Ising model on the strained honeycomb lattice, with J₁, J₂, J₃, J₄′, J₅ and h

The infinite strained honeycomb lattice has sites (0,0), (0,2), repeated with periods (1,3) and (−1,3), with metric R² = 4x² + y². Each site has a spin σ = ±1, and H = Σ J σᵢσⱼ − Σ h σᵢ, counting each pair once, with couplings labelled by symmetry class.

class | R² | example | pairs per site
1 | 4 | (0,0) to (0,2) | 1/2
2 | 5 | (1,−1) to (0,0) | 1
3 | 13 | (0,0) to (1,3) | 2
4′ | 16 | (0,−4) to (0,0) | 1/2
5 | 20 | (0,0) to (2,2) | 1

Bound the ground-state energy per site, E₀, for (J₁, J₂, J₃, J₄′, J₅, h) = (12, 10, 3, −11, 3, 1), (12, −3, −3, −1, −1, 2), (−12, 8, −1, 2, 2, 15), (4, 1, 1, 1, −1, 10), (3, −1, 2, −1, −2, 7) and (−10, 2, −1, 2, −1, 1).

With spatial averages M = ⟨σ⟩ and C = ⟨σᵢσⱼ⟩, the energy per site is E = (1/2)J₁C₁ + J₂C₂ + 2J₃C₃ + (1/2)J₄′C₄′ + J₅C₅ − hM. An inequality that holds in every state of a small cluster can be averaged over all the cluster's symmetry images. That makes it a linear constraint on these moments in any configuration, periodic or not. Below, a, b, c, … are the values on a cluster's sites, in order, and brackets give the classes of their pairs. Each step adds a constraint that the last optimum violates, and minimizes E again. The steps were picked from a wider search, with the final certificate known.

For (12, 10, 3, −11, 3, 1), E = −M + 6C₁ + 10C₂ + 6C₃ − (11/2)C₄′ + 3C₅. Term by term, E ≥ −63/2 at the moments (M, C₁, C₂, C₃, C₄′, C₅) = (1, −1, −1, −1, 1, −1).
On the pair a (0,0), b (0,2) [in class 1], L₁ = ⟨(1−a)(1−b)⟩ = 1 − 2M + C₁ ≥ 0. It was −2 at the last optimum; now linear programming gives E ≥ −61/2 at (0, −1, −1, −1, 1, −1).
On the triangle a (1,−1), b (0,0), c (0,2) [bc in class 1; ab in 2; ac in 3], ⟨(a+b+c)²⟩ = 3 + 2C₁ + 2C₂ + 2C₃ ≥ 1, as the sum is odd, so L₂ = 1 + C₁ + C₂ + C₃ ≥ 0. It was −2; now E ≥ −39/2 at (1, 1, −1, −1, 1, −1).
On (0,0), (2,2) [in class 5], L₃ = ⟨(1−a)(1−b)⟩ = 1 − 2M + C₅ ≥ 0. It was −2; now E ≥ −37/2 at (0, −1, −1, 1, 1, −1).
On (1,−1), (0,0), (1,3) [ab in 2; bc in 3; ac in 4′], (a+b−c)² ≥ 1 gives L₄ = 1 + C₂ − C₃ − C₄′ ≥ 0. It was −2, but (0, 1, −1, −1, 1, −1) still reaches −37/2.
On (1,−1), (0,0), (2,2) [ab in 2; ac in 3; bc in 5], (a+b+c)² ≥ 1 gives L₅ = 1 + C₂ + C₃ + C₅ ≥ 0. It was −2; now E ≥ −29/2 at (0, −1, 0, 0, 1, −1).
The certificate is E + 29/2 = 6L₂ + (1/2)L₃ + 2L₄ + 2L₅ + (7/2)(1 − C₄′) + (1/2)(1 + C₅), in which no term is negative. From above, a search of periodic cells suggests σ = −1 only where y ≡ 0, 1 mod 4 (8-site cell). Per cell 4 of 4, 4 of 8, 8 of 16, 0 of 4 and 8 of 8 pairs are antiparallel, which matches the optimum, so E₀ = −29/2.
Relative to the ordering energy (a uniformly random configuration’s energy minus this one’s), 29/2, the gap went 117%, 110%, 34%, 28%, 28%, 0, and dropping one constraint reopens it to 69% (L₂), 28% (L₄) or 28% (L₅). Dropping just L₃ costs nothing. As M = −(1/2)L₃ + (1/2)(1 + C₅), any configuration within ε of E₀ has −ε ≤ M ≤ ε.

For (12, −3, −3, −1, −1, 2), E = −2M + 6C₁ − 3C₂ − 6C₃ − (1/2)C₄′ − C₅. With L₁ to L₅, E ≥ −33/2 at (0, −1, 1, 1, 1, 1).
On the sites of L₂, (b+c−a)² ≥ 1 gives L₆ = 1 + C₁ − C₂ − C₃ ≥ 0. It was −2; now E ≥ −19/2 at (0, −1, −1, 1, −1, 1).
On the sites of L₅, (a+b−c)² ≥ 1 gives L₇ = 1 + C₂ − C₃ − C₅ ≥ 0. It was −2; now E ≥ −15/2 at (0, −1, 0, 0, 1, 1).
The certificate is E + 15/2 = L₁ + (1/2)L₄ + (9/2)L₆ + L₇ + (1/2)(1 + C₁). Take σ = −1 only where y ≡ 0 mod 3 (2-site cell). Per cell 1 of 1, 2 of 2, 0 of 4, 1 of 1 and 2 of 2 pairs are antiparallel, and the moments are (0, −1, −1, 1, −1, −1), so E₀ = −15/2.
Relative to the ordering energy, 15/2, the gap went 120%, 27%, 0, and dropping one constraint reopens it to 27% (L₁), 13% (L₄), 120% (L₆) or 27% (L₇).

For (−12, 8, −1, 2, 2, 15), E = −15M − 6C₁ + 8C₂ − 2C₃ + C₄′ + 2C₅. With L₁ to L₇, E ≥ −26 at (1, 1, −1, −1, −1, 1).
On (1,−1), (0,0) [in class 2], L₈ = ⟨(1−a)(1−b)⟩ = 1 − 2M + C₂ ≥ 0. It was −2; now E ≥ −19 at (0, 1, −1, 1, −1, −1).
On the sites of L₂, (a+b−c)² ≥ 1 gives L₉ = 1 − C₁ + C₂ − C₃ ≥ 0. It was −2; now E ≥ −44/3 at (1/3, 1, −1/3, −1/3, −1, −1/3).
On (0,−4), (0,0) [in class 4′], L₁₀ = ⟨(1−a)(1−b)⟩ = 1 − 2M + C₄′ ≥ 0. It was −2/3; now E ≥ −14 at (1/3, 1, −1/3, −1/3, −1/3, −1/3).
On the parallelogram a (1,−1), b (0,0), c (2,2), d (1,3) [ab, cd in 2; ac, bd in 3; ad in 4′; bc in 5], ⟨(a+b+c+d−1)²⟩ = 5 − 8M + 4C₂ + 4C₃ + 2C₄′ + 2C₅ ≥ 1, so L₁₁ = 2 − 4M + 2C₂ + 2C₃ + C₄′ + C₅ ≥ 0. It was −4/3; now E ≥ −27/2 at (1/2, 1, 0, 0, 0, 0).
The certificate is E + 27/2 = (13/8)L₃ + (9/2)L₈ + (11/4)L₉ + (5/8)L₁₀ + (3/8)L₁₁ + (13/4)(1 − C₁). Take σ = −1 only at (0,0), (0,2), with periods (2,6), (−2,6) (8-site cell). Per cell 0 of 4, 4 of 8, 8 of 16, 2 of 4 and 4 of 8 pairs are antiparallel, which matches the optimum, so E₀ = −27/2.
Relative to the ordering energy, 27/2, the gap went 93%, 41%, 8.6%, 3.7%, 0, and dropping one constraint reopens it to 19% (L₃), 33% (L₈), 41% (L₉), 6.2% (L₁₀) or 3.7% (L₁₁). For general couplings the multipliers are (6J₅ + h − 2J₂ − 4J₃ − J₄′)/8 on L₃, (h − J₄′ − 2J₅)/2 on L₈, (2J₂ − 4J₃ + J₄′ + 2J₅ − h)/4 on L₉, (3J₄′ + h − 2J₂ − 4J₃ − 2J₅)/8 on L₁₀, (2J₂ + 4J₃ + J₄′ + 2J₅ − h)/8 on L₁₁ and (4J₃ + h − 2J₁ − 2J₂ − J₄′ − 2J₅)/4 on (1 − C₁). Varying h alone, the proof holds for 10 ≤ h ≤ 18. Below 10 the structure is beaten by σ = −1 only where x ≡ 0 mod 3 (6-site cell), with moments (1/3, 1, −1/3, −1/3, 1, −1/3). Above 18 it is beaten by σ = +1 everywhere, with moments (1, 1, 1, 1, 1, 1).

For (4, 1, 1, 1, −1, 10), E = −10M + 2C₁ + C₂ + 2C₃ + (1/2)C₄′ − C₅. With L₁ to L₁₁, E ≥ −19/2 at (1, 1, 1, −1, 1, 1).
On (0,0), (1,3) [in class 3], L₁₂ = ⟨(1−a)(1−b)⟩ = 1 − 2M + C₃ ≥ 0. It was −2; now E ≥ −37/6 at (1/3, −1/3, −1/3, −1/3, −1/3, 1).
On a (1,−1), b (0,0), c (0,2), d (1,3) [bc in 1; ab, cd in 2; ac, bd in 3; ad in 4′], ⟨(a+b+c+d−1)²⟩ = 5 − 8M + 2C₁ + 4C₂ + 4C₃ + 2C₄′ ≥ 1, so L₁₃ = 2 − 4M + C₁ + 2C₂ + 2C₃ + C₄′ ≥ 0. It was −4/3; now E ≥ −6 at (1/2, 0, 0, 0, 0, 1).
The certificate is E + 6 = (15/8)L₁ + (3/4)L₇ + (3/8)L₁₀ + (5/2)L₁₂ + (1/8)L₁₃ + (1/4)(1 − C₅). Take σ = −1 only where 3x + 2y ≡ 0, 10 mod 12 (8-site cell). Per cell 2 of 4, 4 of 8, 8 of 16, 2 of 4 and 0 of 8 pairs are antiparallel, which matches the optimum, so E₀ = −6.
Relative to the ordering energy, 6, the gap went 58%, 2.8%, 0, and dropping one constraint reopens it to 25% (L₁), 8.3% (L₁₀), 58% (L₁₂) or 2.8% (L₁₃). Dropping just L₇ costs nothing. The simpler choice of σ = +1 everywhere has moments (1, 1, 1, 1, 1, 1), so the certificate's nonzero term is L₁₃ = 4, and it lies (1/8)·4 = 1/2 above the lower bound.

For (3, −1, 2, −1, −2, 7), E = −7M + (3/2)C₁ − C₂ + 4C₃ − (1/2)C₄′ − 2C₅. With L₁ to L₁₃, E ≥ −9 at (0, −1, 1, −1, 1, 1).
On the sites of L₅, (a−b+c)² ≥ 1 gives L₁₄ = 1 − C₂ + C₃ − C₅ ≥ 0. It was −2; now E ≥ −19/3 at (1/3, −1/3, −1/3, −1/3, 1, 1).
On a (1,−3), b (1,−1), c (0,0), d (2,0), e (0,2), add these lines, whose means follow the arrows:
  −(a + b + c + e) → −4M
  ab + ce → 2C₁
  bc → C₂
  ac + ad + be → 3C₃
  −de → −C₅
Over 2⁵ states the least sum is −3, so L₁₅ = 3 − 4M + 2C₁ + C₂ + 3C₃ − C₅ ≥ 0. It was −4/3; now E ≥ −6 at (1/2, 0, 0, 0, 1, 1).
The certificate is E + 6 = L₁ + 2L₁₂ + (5/4)L₁₄ + (1/4)L₁₅ + (1/2)(1 − C₄′) + (1/2)(1 − C₅). Take σ = −1 only at (0,0), (2,2), with periods (2,6), (−2,6) (8-site cell). Per cell 2 of 4, 4 of 8, 8 of 16, 0 of 4 and 0 of 8 pairs are antiparallel, which matches the optimum, so E₀ = −6.
Relative to the ordering energy, 6, the gap went 50%, 5.6%, 0, and dropping one constraint reopens it to 11% (L₁), 17% (L₁₂), 28% (L₁₄) or 5.6% (L₁₅). For general couplings the multipliers are (J₁ − 2J₂ − 4J₃ + h)/4 on L₁, (h − J₁)/2 on L₁₂, (J₁ − 6J₂ + 4J₃ − h)/8 on L₁₄, (J₁ + 2J₂ + 4J₃ − h)/8 on L₁₅, −J₄′/2 on (1 − C₄′) and (2J₂ + h − J₁ − 4J₃ − 4J₅)/4 on (1 − C₅). Varying h alone, the proof holds for 5 ≤ h ≤ 9. Above 9 the structure is beaten by σ = +1 everywhere, with moments (1, 1, 1, 1, 1, 1).

For (−10, 2, −1, 2, −1, 1), E = −M − 5C₁ + 2C₂ − 2C₃ + C₄′ − C₅. With L₁ to L₁₅, E ≥ −7 at (0, 1, −1/2, −1/2, −1, 1).
The certificate is E + 7 = L₇ + L₉ + (1/2)L₁₀ + 4(1 − C₁) + (1/2)(1 + C₄′). Take σ = −1 only where y ≡ 0, 2, 3, 5 mod 12 (8-site cell). Per cell 0 of 4, 4 of 8, 8 of 16, 4 of 4 and 0 of 8 pairs are antiparallel, and the moments are (0, 1, 0, 0, −1, 1), so E₀ = −7.
Relative to the ordering energy, 7, dropping one constraint reopens the gap to 29% (L₉) or 14% (L₁₀). Dropping just L₇ costs nothing. The simpler choice of σ = −1 only where y ≡ 0, 2 mod 9 (6-site cell) has moments (1/3, 1, −1/3, −1/3, −1/3, 1), so the certificate's nonzero term is 1 + C₄′ = 2/3, and it lies (1/2)·(2/3) = 1/3 above the lower bound.

The searches whose results were kept took 0.5 s.